Young-diagram inequalities for an SU(4) strip with two sites and two triangles per cell

For each n ∈ ℤ, the sites aₙ and bₙ have four states (colours), P swaps two sites, and

H = Σₙ [P(aₙ, bₙ) + P(bₙ, aₙ₊₁) + P(aₙ, aₙ₊₁) + P(aₙ, aₙ₊₂)].

Bound the ground-state energy per cell, e, in exact rationals.

Bounds are rounded outwards (lower ones down, upper ones up), but values after ≈ are rounded to the nearest. The gap and percentages come from the printed bounds.

Averaged over n, let x = ⟨P(aₙ, bₙ) + P(bₙ, aₙ₊₁)⟩/2, y = ⟨P(aₙ, aₙ₊₁)⟩ and z = ⟨P(aₙ, aₙ₊₂)⟩, so that e = 2x + y + z. A block here is two groups of sites, with one coupling inside each and one between them. The sum P(A) of all swaps in a group equals Σ(column − row) over the boxes of its Young diagram, which has at most four rows and is written by row lengths. The swaps across are P(A; B) = P(A ∪ B) − P(A) − P(B), and α⊗β → γ gives the diagrams of A, B and A ∪ B. A block's lowest level, averaged over its images under the lattice's symmetries, is a linear inequality on the means, and a linear program combines these.

Single bonds give x ≥ −1, y ≥ −1 and z ≥ −1, so e ≥ −2 − 1 − 1 = −4. Such blocks of three or four gain nothing in x, y and z alone.

Blocks of up to five sites:
- P(a₁, b₁, b₂, a₃; a₂) is least for [211]⊗[1] → [2111], at −5 + 2 = −3, so x + y ≥ −3/2 (the last optimum had −2).
- 2P(a₁, a₂; b₁) − P(a₁, a₂) is least for [11]⊗[1] → [111], at 2(−3 + 1) − (−1) = −3, tied with [2]⊗[1] → [21], so 4x − y ≥ −3.
- 2P(a₁, b₂, a₄; a₂, a₃) − P(a₂, a₃) is least for [111]⊗[2] → [2111], at 2(−5 + 3 − 1) − 1 = −7, tied with [21]⊗[11] → [2111] and [21]⊗[2] → [221], so 4x + 3y + 4z ≥ −7 (was −11).
Then e = (2/5)(x + y) + (3/20)(4x − y) + (1/4)(4x + 3y + 4z) ≥ −3/5 − 9/20 − 7/4 = −14/5 = −2.8. An optimal point is x = −9/10, y = −3/5, z = −2/5.

Blocks of six sites:
- P(a₁, b₁, b₂, a₃, a₄; a₂) is least for [221]⊗[1] → [2211], at −5 + 2 = −3, tied with [311]⊗[1] → [3111], so 2x + 2y + z ≥ −3 (was −17/5).
- P(a₁, a₂, b₂, b₃, a₅; a₃) is least for [221]⊗[1] → [2211], at −5 + 2 = −3, tied with [311]⊗[1] → [3111], so 2x + y + 2z ≥ −3 (was −16/5).
Then e = (1/7)(4x − y) + (3/7)(2x + 2y + z) + (2/7)(2x + y + 2z) ≥ −3/7 − 9/7 − 6/7 = −18/7 ≈ −2.5714. An optimal point is x = −6/7, y = −3/7, z = −3/7.

Bring in the uncoupled p = ⟨P(bₙ, bₙ₊₁)⟩ and q = ⟨P(aₙ, bₙ₊₁) + P(bₙ, aₙ₊₂)⟩/2, which must cancel in the end:
- 2P(b₁, a₂, a₃; a₁, b₂) − P(a₁, b₂) is least for [111]⊗[2] → [2111], at 2(−5 + 3 − 1) − 1 = −7, tied with [21]⊗[11] → [2111] and [21]⊗[2] → [221], so 6x + 2y + 2z + 2p − q ≥ −7.
- P(a₁, b₁, b₂, a₄; a₂, a₃) is least for [211]⊗[2] → [2211], at −5 + 2 − 1 = −4, tied with [22]⊗[11] → [2211], [22]⊗[2] → [222] and [31]⊗[11] → [3111], so 3x + 2y + 2z + q ≥ −4.
- 2P(b₁, b₂; a₂) − P(b₁, b₂) is least for [11]⊗[1] → [111], at 2(−3 + 1) − (−1) = −3, tied with [2]⊗[1] → [21], so 4x − p ≥ −3.
Then e = (9/35)(2x + 2y + z) + (9/35)(2x + y + 2z) + (2/35)(6x + 2y + 2z + 2p − q) + (2/35)(3x + 2y + 2z + q) + (4/35)(4x − p) ≥ −27/35 − 27/35 − 2/5 − 8/35 − 12/35 = −88/35 ≈ −2.5143. An optimal point is x = −27/35, y = −17/35, z = −17/35, p = −3/35, q = 9/35.

Bring in the uncoupled r = ⟨P(aₙ, bₙ₊₂) + P(bₙ, aₙ₊₃)⟩/2, which must cancel in the end:
- 3P(a₁, b₂, a₄; b₁, a₂, a₃) + 2P(b₁, a₂, a₃) is least for [21]⊗[21] → [2211], at 3(−5 − 0 − 0) + 2×0 = −15, tied with [3]⊗[111] → [3111], so 11x + 8y + 6z + 3p + 2q + 3r ≥ −15.
- 3P(a₁, b₂, b₃; a₃) − P(a₁, b₂, b₃) is least for [111]⊗[1] → [1111], at 3(−6 + 3) − (−3) = −6, tied with [21]⊗[1] → [211] and [3]⊗[1] → [31], so 6x + 3z − p − q − r ≥ −6.
Then e = (9/32)(2x + 2y + z) + (1/112)(6x + 2y + 2z + 2p − q) + (9/224)(11x + 8y + 6z + 3p + 2q + 3r) + (11/224)(3x + 2y + 2z + q) + (27/224)(6x + 3z − p − q − r) + (1/56)(4x − p) ≥ −27/32 − 1/16 − 135/224 − 11/56 − 81/112 − 3/56 = −139/56 ≈ −2.4821. An optimal point is x = −11/14, y = −29/56, z = −11/28, p = −1/7, q = 5/28, r = 1/14.

All two-group blocks of up to six among nine consecutive sites (ordered a₁, b₁, a₂, …), with 12 unknowns, give e ≥ −230/93 ≈ −2.4731 from 7 inequalities, a separate certificate that is not printed. The uncoupled p, q and r were picked with hindsight, by trying subsets of the means in this program's certificate.

From above, take products of antisymmetrized blocks. A swap is −1 inside one, and between blocks its mean is the chance of equal colours. Periods of 1, 2, 3 and 4 cells were searched.
- Single sites, repeated every three cells: give colour 1 to a₁, b₂, colour 2 to b₁, a₃ and colour 3 to a₂, b₃. Then x = 0, y = 0 and z = 0, so e ≤ 0.
- Pairs, repeated every four cells: antisymmetrize a₁a₂ in colours {1, 2}, b₂a₃ in colours {3, 4} and a₄b₄ in colours {3, 4}; give colour 1 to b₃ and colour 3 to b₁. Then x = (6×0 − 2×1)/8 = −1/4, y = (−1 + 2×0 + 1/2)/4 = −1/8 and z = 0, so e ≤ −5/8 = −0.625.
- Up to four sites, repeated every two cells: antisymmetrize a₁b₁a₂b₂ in a singlet. Then x = (−3×1 + 1/4)/4 = −11/16, y = (−1 + 1/4)/2 = −3/8 and z = 1/4, so e ≤ −3/2 = −1.5.

Numerically, weighted clusters of 8 sites certify e ≥ −2.266 (1 s), and a matrix-product state of bond dimension 32 certifies e ≤ −1.796 (4 s). The gap between the rational bounds −230/93 (from all two-group blocks) and −3/2 is 0.973, about 35% of the best upper bound's depth below the infinite-temperature energy of 1.

The matrix-product state has x = −0.711, y = −0.465, z = 0.090, p = −0.112, q = 0.238 and r = 0.265 (uncertified).

With coupling J on the z bonds, e = 2x + y + Jz. Leaving out the uncoupled pairs, the inequalities above give:

J | optimal x, y, z | e ≥
0 to 3/5 | −9/10, −3/5, 0 | −12/5
3/5 to 2 | −6/7, −3/7, −3/7 | −15/7 − (3/7)J
2 to 4 | −1/3, −1/3, −1 | −1 − J